46 particles with the Coulomb repulsion 1/r in a periodic 2D cell

46 identical classical particles lie in a periodic cell of area 46, which is a 1 : √3 rectangle. They and their images interact by v(r) = 1/r, in a uniform neutralizing background. Enclose e₀, the least value of the energy per particle e.

Bounds, including those on the frustration, are rounded outwards (lower ones down, upper ones up) after allowing for numerical error, which can move even a round value. Gaps come from the printed bounds.

The edges are 5.153, 8.926, and the wave exp(2πik·x) with indices (n₁ n₂) has k² = q/79.674, where q = 3n₁² + n₂². Take Ewald's split v = s + w with s = erfc(√π r)/r, and let a hat denote the Fourier transform. Then e = b + ½ Σ s(r) + ½ Σ m ŵ(k). The first sum is over a particle's partners and images, averaged over particles, and the second over k ≠ 0, with m = |Σ exp(2πik·x)|²/2116. The constant is b = [−ŝ(0) − w(0)]/2 = −2. Both sums are nonnegative, so e₀ ≥ −2.0001.

A Bravais lattice fits if its reciprocal basis has integer indices with determinant ±46. The best found are:
basis | q | first three r (partners) | ½ Σ s | ½ Σ m ŵ | e, at most
(4 −6) (5 4) | 84, 91 | 1.027 (2), 1.069 (2), 1.137 (2) | 0.020562 | 0.020562 | −1.95887
(5 −2) (3 8) | 79, 91 | 0.996 (2), 1.069 (2), 1.186 (2) | 0.02204 | 0.02204 | −1.95592
(2 8) (4 −7) | 76, 97 | 0.977 (2), 1.103 (2), 1.17 (2) | 0.022741 | 0.022741 | −1.95451
(4 −5) (2 9) | 73, 93 | 0.957 (2), 1.08 (2), 1.248 (2) | 0.02487 | 0.02487 | −1.95026
None of 304 numerical descents beats the first.

Following Delsarte and Yudin, move a function g(x) = Σ g_k cos(2πk·x)/46 from the first sum to the second. Both stay nonnegative if g lies below s summed over images and g_k ≥ −ŵ(k), and the bound rises by [g₀ − g(0)]/2. Linear programs find g, and Taylor bounds on boxes prove the inequality. Gaps are relative to the 0.0411 between b and the upper bound. Unused waves have g_k = 0, so their ½ Σ m ŵ is dropped, which is listed for the best trial on the same scale. The relaxed (dual) optimum can give an unused wave an impossible m ≤ −0.002, and the first with k² < 5.5 is named.
q up to | waves | lower bound | gap | dropped | violated | seconds
25 | 42 | −1.9975 | 94% | 50% | m(3 0) = −0.47 | 0.2
52 | 102 | −1.9839 | 61% | 50% | m(4 3) = −0.39 | 0.3
84 | 160 | −1.9806 | 53% | 26% | m(4 8) = −0.14 | 0.95
175 | 324 | −1.96029 | 3.5% | under 0.1% | m(2 13) = −0.29 | 0.7
259 | 478 | −1.95971 | 2.0% | under 0.1% | m(2 16) = −0.0075 | 2.0
400 | 730 | −1.95967 | 1.9% | under 0.1% | m(7 16) = −0.055 | 3.6
So −1.95967 ≤ e₀ ≤ −1.95887.

Some waves of the best certificate, with m averaged over those related by symmetry (uncertified; 0 means zero within the solvers' tolerance):
indices | number | q | k | ŵ | ŵ + g_k | m, relaxed | m, trial
(0 1) | 2 | 1 | 0.112 | 6.95 | 6.99 | 0 | 0
(1 0) | 2 | 3 | 0.194 | 3.23 | 3.26 | 0 | 0
(0 2) | 2 | 4 | 0.224 | 2.56 | 2.59 | 0 | 0
(4 5) | 4 | 73 | 0.957 | 0.0172 | 0.0025 | 0 | 0
(5 0) | 2 | 75 | 0.970 | 0.0155 | 9.5×10⁻⁵ | 0 | 0
(2 8) | 4 | 76 | 0.977 | 0.0147 | 0.0018 | 0 | 0
(3 7) | 4 | 76 | 0.977 | 0.0147 | 0.0017 | 0 | 0
(5 1) | 4 | 76 | 0.977 | 0.0147 | 4.7×10⁻⁵ | 0 | 0
(5 2) | 4 | 79 | 0.996 | 0.0126 | 0 | 0.040 | 0
(0 9) | 2 | 81 | 1.008 | 0.0114 | 0 | 0.16 | 0
(1 9) | 4 | 84 | 1.027 | 0.00980 | 0 | 0.066 | 0
(4 6) | 4 | 84 | 1.027 | 0.00980 | 0 | 0.12 | 0.50
(5 3) | 4 | 84 | 1.027 | 0.00980 | 0 | 0.048 | 0
(3 8) | 4 | 91 | 1.069 | 0.00691 | 0 | 0.11 | 0
(5 4) | 4 | 91 | 1.069 | 0.00691 | 0 | 0.38 | 0.50
(2 9) | 4 | 93 | 1.080 | 0.00626 | 0 | 0.080 | 0
(4 7) | 4 | 97 | 1.103 | 0.00515 | 0 | 0.14 | 0
(0 10) | 2 | 100 | 1.120 | 0.00445 | 0 | 0.27 | 0
(5 5) | 4 | 100 | 1.120 | 0.00445 | 0 | 0.16 | 0
(1 10) | 4 | 103 | 1.137 | 0.00384 | 0 | 0.11 | 0.50
(9 2) | 4 | 247 | 1.761 | 5.78×10⁻⁶ | 4.5×10⁻⁵ | 0 | 0.50
Over all waves, and from unrounded values, the trial's ½ Σ (ŵ + g_k) m is 6% of the gap, with 6% from (9 2), and its pairs' s − g is the rest.

The infinite triangular crystal has e = −1.960516. This cell provably frustrates it, by between 0.00084 and 0.0017 per particle.